Temple and Schur bounds for Ni₂Cu₂ as a cubane

Sites 1, 2 are Ni²⁺ (s = 1); sites 3, 4 are Cu²⁺ (s = 1/2). H = Σ J Sᵢ·Sⱼ over 6 bonds (model values, cm⁻¹):
J = 60 on 1–4, 2–3, 2–4
J = 50 on 1–3
J = 30 on 3–4
J = −4 on 1–2
Bound E(S), the lowest energy of total spin S, and find the ground state's spin.

Bounds are rounded outwards (lower ones down, upper ones up), and the squared elements w and the terms of Schur's sum are rounded up. Errors and differences come from the printed numbers.

With S(…) summing spins, H is H₀ = −4 S₁·S₂ + 30 S₃·S₄ + 60 S(1,2)·S(3,4) plus V = −10 S₁·S₃. If S(1,2) and S(3,4) have spins a and b, H₀ has Kambe's levels ε = −32 a(a+1) − 15 b(b+1) + 30 S(S+1) − 14.5. Also −10 S₁·S₃ ≥ −10×1×(1/2) = −5.

By Weyl, a sector's nth level is at least its nth ε − 5; ρ is this bound for n = 2. Its first Kambe state has ⟨H⟩ = η ≥ E, where each bond of V adds J × projection factors × the dot product of the groups it joins. V's squared elements w to other states follow from 6j symbols, and only nonzero ones are listed. Temple gives E ≥ η − Σw/(ρ − η) if η < ρ. The Schur complement gives E ≥ L if L < ρ and Σ w/(ε − 5 − L) ≤ η − L.

S = 1, 4 multiplets: (a, b) = (2, 1) at ε = −176.5, (1, 1) at −48.5, (1, 0) at −18.5, (0, 1) at 15.5.
  η = −176.5 − 10×(1/2)×(1/2)×(−3) = −169, and ρ = −53.5.
  To (1, 1) at −48.5: w = 10²×5/48 < 10.417
  To (1, 0) at −18.5: w = 10²×5/24 < 20.834
  Temple: E ≥ −169 − 31.251/115.5 ≥ −169.271.
  Schur: L = −169.233 works, as 10.417/115.733 + 20.834/145.733 ≤ 0.09001 + 0.14297 = 0.23298 ≤ 0.233.

S = 0, 2 multiplets: (a, b) = (1, 1) at ε = −108.5, (0, 0) at −14.5.
  η = −108.5 − 10×(1/2)×(1/2)×(−2) = −103.5, and ρ = −19.5.
  To (0, 0) at −14.5: w = 10²×1/2 = 50
  Temple: E ≥ −103.5 − 50/84 ≥ −104.096.
  Schur: L = −104.092 works, as 50/84.592 ≤ 0.5911 ≤ 0.592.

Diagonalization certifies −169.228516 ≤ E(1) ≤ −169.228515. Errors from that upper end, relative to η − E ≈ −169 + 169.228515 = 0.228515, with Schur and Ritz keeping the lowest Kambe states exactly:
  Weyl: ≥ −181.5 (5370%)
  Temple: ≥ −169.271 (19%)
  1 state: ≥ −169.233 (2.0%), ≤ −169 (100%)
  2 states: ≥ −169.2336 (2.2%), ≤ −169.084 (63%)
  3 states: ≥ −169.228516 (<0.01%), ≤ −169.228510 (<0.01%)
Schur's bound holds at every size, but need not rise with it.
With the true second level, about −46.78, in place of ρ, Temple's formula would give −169 − 31.251/122.22 ≈ −169.256, an error of 12%.

For other spins Weyl gives E(2) ≥ −61.5 from (2, 1), E(3) ≥ 118.5 from (2, 1). So S = 1 is lowest, by between −104.092 + 169.228515 = 65.136515 and −103.5 + 169.228516 = 65.728516 cm⁻¹.